6 repelling beads joined by 8 springs

Classical beads a to f move in three dimensions. Each of the springs ab, ac, bc, bd, be, cd, ce, cf has the energy r²/2, and each of the 15 pairs of beads adds 1/r², r being their distance. Springs can cross. Enclose the lowest energy E₀.

Bounds are rounded outwards (lower ones down, upper ones up), the best c down, and energies in other dimensions up. Gaps come from the printed bounds.

For any w > 0, 1/r² ≥ m(w) − wr²/2 with m = √(2w), and equality at w = 2/r⁴. Giving each pair a weight w leaves Σ m(w) plus a quadratic form in the positions, with the matrix Ω = L − L(w), where L is the springs' graph Laplacian and L(w) that of the weights. So Ω ⪰ 0 proves E₀ ≥ Σ m(w).

Equal weights. The degrees are 2, 4, 5, 2, 2, 1, and det(λ − L) = λ(λ − 1)(λ − 2)²(λ − 5)(λ − 6). Its lowest nonzero root, 1, must cover the eigenvalue 6w of L(w), so w = 0.1666 (rounded down) and E₀ ≥ 8.65.

Paths. There are 8, 7 pairs at graph distances D = 1, 2. Try w = c/D⁴. By Cauchy–Schwarz a pair's r² is at most D times the sum of r² along a shortest path, so it loads each spring there by c/D³, shared equally among such paths. The loads, divided by c, are
cf: 1 + 4/8 = 1.5
ac cd ce: 1 + 2/8 = 1.25
ab bc bd be: 1 + 1/8 = 1.125
Loads up to 1 keep Ω ⪰ 0, so c ≈ 0.6667. The unrounded c gives m ≈ 1.1547, 0.2887 and E₀ ≥ 11.25. Testing Ω directly allows c = 0.7619, for 12.03.

Free weights. E is convex in the Gram matrix of the beads, so its minimum in 5 dimensions is easy to find, and its unrounded distances give the best w, here rounded down.
pairs | D | r | w | m
ab bd be | 1 | 1.238 | 0.85 | 1.30384
ac cd ce | 1 | 1.312 | 0.674 | 1.16103
bc | 1 | 1.165 | 1.08 | 1.46969
cf | 1 | 1.354 | 0.595 | 1.09087
ad ae de | 2 | 1.961 | 0.135 | 0.51962
af df ef | 2 | 2.313 | 0.0698 | 0.37363
bf | 2 | 2.519 | 0.0496 | 0.31496
Ω has the diagonal 0.136, 0.32, 1.303, 0.136, 0.136, 0.146, and exact elimination finds only the positive pivots 0.136, 0.155, 0.02, 0.001, 0.001. So E₀ ≥ 12.9498. Weights of 14 digits (<0.01 s) give 12.957493, and with the best of 150 descents in 3D,
12.957493 ≤ E₀ ≤ 12.957494.

Relative to the upper bound, the gap is 33% with equal weights, 13% with paths, 7.2% with the best c and under 0.0001% with free weights. The relaxed optimum spans 3 dimensions (numerically), with Σx² = 3.97, 1.92, 1.92 along its principal axes. The best energies found in 1D (18.6446) and in 2D (13.7204) obey the same bound.